Three electrons in a triple well, in one dimension

Three electrons (ħ = m = 1) move in the continuum on the whole line, in the potential v(x) = −6 exp(−(x + 2.5)²/0.5625) − 6.5 exp(−x²/0.5625) − 6 exp(−(x − 2.5)²/0.5625). They have the softened Coulomb repulsion w(r) = 2/√(r² + 1). E is the lowest doublet, and E′ the lowest quartet.

Bounds, including those on v, orbital energies and Onsager's cost, are rounded outwards (lower ones down, upper ones up). Gaps and the percentage recovered come from the printed numbers.

Cutting the line at ±6 with Neumann conditions can only lower E, and v ≥ −0.001 outside. With one, two or three electrons out there, their repulsion dropped and the rest bounded as below, the energy is at least −7.742 − 0.001 = −7.743, −4.445 − 2 × 0.001 = −4.447 or −3 × 0.001 = −0.003. So a lower bound for |x| < 6 holds on the whole line, up to −7.743.

Inside the cuts, orbitals 1 to 6 have energies of at least −4.445, −4.033, −4.026, −1.383, −0.950, −0.580. Dropping w gives E ≥ −2 × 4.445 − 4.033 = −12.923.

Onsager: w is positive definite, so the three electrons with countercharges 0.9, 1 and 0.9 at −2.5, 0 and 2.5 have energy ≥ 0, self-terms included. In place of their repulsion, v gains 0.9w(|x + 2.5|) + w(|x|) + 0.9w(|x − 2.5|), at a cost of ½(3 + 0.9² + 1² + 0.9²)w(0) + 1.8w(2.5) + 0.81w(5) ≤ 7.275. The new levels inside the cuts give E ≥ −2 × 1.264 − 1.236 − 7.275 = −11.039, recovering 81% of w's effect (about 2.34).

A preliminary trial state gives E ≤ −10.58. Bazley's inequality w ≥ P[P(w + c)⁻¹P]⁻¹P − c holds for any projection P and shift c > 0. If P keeps the orbital products with energy under the cutoff −10.58 + 3c, all others stay at or above −10.58, and a finite matrix gives the bound. Projected singly, the pairs in the orbitals (1,1,2), even or odd under exchange, would trade means for harmonic means:
pair | number | ⟨w⟩ | 1/⟨1/(w + 0.3)⟩ − 0.3
(1,1) even | 1 | 1.782 | 1.738
(1,2) odd | 1.5 | 0.775 − 0.008 ≈ 0.767 | 0.743
(1,2) even | 0.5 | 0.775 + 0.008 ≈ 0.783 | 0.756
First order is about −12.923 + 1.782 + 1.5 × 0.767 + 0.5 × 0.783 ≈ −9.599. The cutoff −9.68 keeps 14 doublets and gives −10.611. The best trial state's main configurations in the first eight orbitals have these uncertified weights.
orbitals | energy | in that matrix's lowest state | in the best trial state
(1,2,3) | −4.445 − 4.033 − 4.026 = −12.504 | 0.9612 | 0.9589
(1,1,2) | −2 × 4.445 − 4.033 = −12.923 | 0.0300 | 0.0311
(2,3,3) | −4.033 − 2 × 4.026 = −12.085 | 0.0070 | 0.0058
(1,2,5) | −4.445 − 4.033 − 0.950 = −9.428 | left out | 0.0019
(1,3,4) | −4.445 − 4.026 − 1.383 = −9.854 | 0.0017 | 0.0015
(1,3,6) | −4.445 − 4.026 − 0.580 = −9.051 | left out | 0.0006
all others | – | 0.0001 | 0.0002

Rayleigh–Ritz with walls at ±6 gives upper bounds, and gaps are relative to w's effect, 2.34.
c | cutoff | Neumann states | lower | upper | gap | time
0.3 | −9.68 | 14 | −10.611 | −10.573 | 1.6% | 60 ms
0.7 | −8.48 | 37 | −10.5846 | −10.5821 | 0.11% | 60 ms
1.5 | −6.08 | 97 | −10.58321 | −10.58281 | 0.017% | 80 ms
3 | −1.58 | 377 | −10.582967 | −10.582952 | 0.00064% | 0.19 s
Neumann cuts at ±3 give −11.938 inside but only −12.845 outside, and walls there give −8.673. Neumann cuts at ±4 give −10.604 inside and −7.863 outside, and walls there give −10.562. Altogether −10.582967 ≤ E ≤ −10.582952.

The same method encloses the other state.
state | bound without w (inside the cuts) | main orbitals and weight | lower | upper | minus E
lowest quartet | −12.504 | (1,2,3), over 99% | −10.5781558 | −10.5781472 | [0.0047962, 0.0048198]

Other repulsions give:
w | E | E′ − E
0.2/√(r² + 1) | [−12.59115, −12.59112] | [0.28159, 0.28163]
0.5/√(r² + 1) | [−12.11249, −12.11241] | [0.09298, 0.09308]
1/√(r² + 1) | [−11.55007, −11.55004] | [0.01272, 0.01276]
3/√(r² + 1) | [−9.62823, −9.62821] | [0.00284, 0.00288]